Quantum Max Cut on a 4-regular graph with 10 vertices and 20 edges

On 10 qubits, hᵢⱼ = (1 − SWAPᵢⱼ)/2 projects on a singlet. Bound the top eigenvalue λ of Σ hᵢⱼ over the 20 edges 1–2, 1–3, 1–6, 1–7, 2–3, 2–8, 2–10, 3–4, 3–5, 4–5, 4–8, 4–10, 5–6, 5–9, 6–7, 6–9, 7–8, 7–10, 8–9, 9–10.

Bounds are rounded outwards (lower ones down, upper ones up). Percentages come from the printed bounds, and the share of λ that the matching achieves is rounded down.

Any state's score bounds λ from below. A maximum cut, {1,3,5,6,8,10} | {2,4,7,9}, misses 1–3, 1–6, 3–5, 5–6, and scores 16/2 as a product state. Singlets on the matching 1–6, 2–10, 3–4, 5–9, 7–8 leave 1/4 on the other edges, and score 5 + 15/4 = 8.75.

From above, a star of d edges has Σh ≤ (d+1)/2, so the positive parts of 2⟨h⟩ − 1 form a fractional matching. Its dual, yᵢ + yⱼ ≥ 1 with y = 1/2 on every vertex, gives λ ≤ (20 + 5)/2 = 12.5.

Squares of Hermitian operators are nonnegative, and expand by h² = h and {hᵢⱼ, hᵢₖ} = (hᵢⱼ + hᵢₖ − hⱼₖ)/2. Images are under the 16 symmetries generated by (8 10), (2 7)(3 6)(4 9) and (1 3)(4 7)(5 6).
  (5 − 2(h₂,₈ + h₄,₈ + h₇,₈ + h₈,₉))² = 25 − 10(h₂,₈ + h₄,₈ + h₇,₈ + h₈,₉) − 2(h₂,₄ + h₂,₇ + h₂,₉ + h₄,₇ + h₄,₉ + h₇,₉), weight 3, 2 images
  (3 − 2(h₁,₂ + h₁,₃ + h₂,₃))² = 9 − 6(h₁,₂ + h₁,₃ + h₂,₃), weight 5, 4 images
The weighted sum is ≥ 0, with constant 2×3×25 + 4×5×9 = 330. Dropping non-edges, each coefficient of −h should reach 30:
  8 edges like 1–2: 5×6 = 30
  1–3, 1–6, 3–5, 5–6: 5×6 = 30
  8 edges like 2–8: 3×10 = 30
So λ ≤ 330/30 = 11.

Diagonalization certifies 10.60336 ≤ λ ≤ 10.60337. Measured from the lower end, the stars are 18% off and these squares 3.7%. At level k of a hierarchy, a semidefinite program finds the best sum of squares of degree-k polynomials in Paulis or swaps:
  Pauli level 1 (9 moments): λ ≤ 15.5001, 46% off
  swap level 1 (80 moments): λ ≤ 10.7994, 1.8% off
  Pauli level 2 (80 moments, 0.1 s): λ ≤ 10.6664, 0.59% off
  swap level 1 plus products of two edges (325 moments, 0.7 s): λ ≤ 10.60337, <0.001% off

Uncertified ⟨h⟩ at swap level 1 (in brackets, the top eigenstate), for one edge of each symmetry class: 0.48 (0.46) on 1–2, 0.52 (0.49) on 1–3, 0.61 (0.62) on 2–8.

Total spin 5 scores 0. For each lower total spin S, the top eigenvalue, and its bound from swap level 1 with ⟨hS²⟩ = S(S+1)⟨h⟩ imposed:
  S = 4, irrep [9,1], dimension 10 − 1 = 9: x/2 ≈ 3.618, where x² − 10x + 20 = 0; bound 3.633
  S = 3, irrep [8,2], dimension 45 − 10 = 35: x/2 ≈ 6.390, where x⁴ − 38x³ + 530x² − 3212x + 7128 = 0; bound 6.666
  S = 2, irrep [7,3], dimension 120 − 45 = 75: 8.714; bound 8.885
  S = 1, irrep [6,4], dimension 210 − 120 = 90: 10.112; bound 10.330
  S = 0, irrep [5,5], dimension 252 − 210 = 42: x/2 ≈ 10.603, where x³ − 46x² + 678x − 3228 = 0; bound 10.765
Only S = 0 has a bound reaching λ.

By the printed squares alone, the matching achieves 8.75/11 ≥ 79.5% of λ.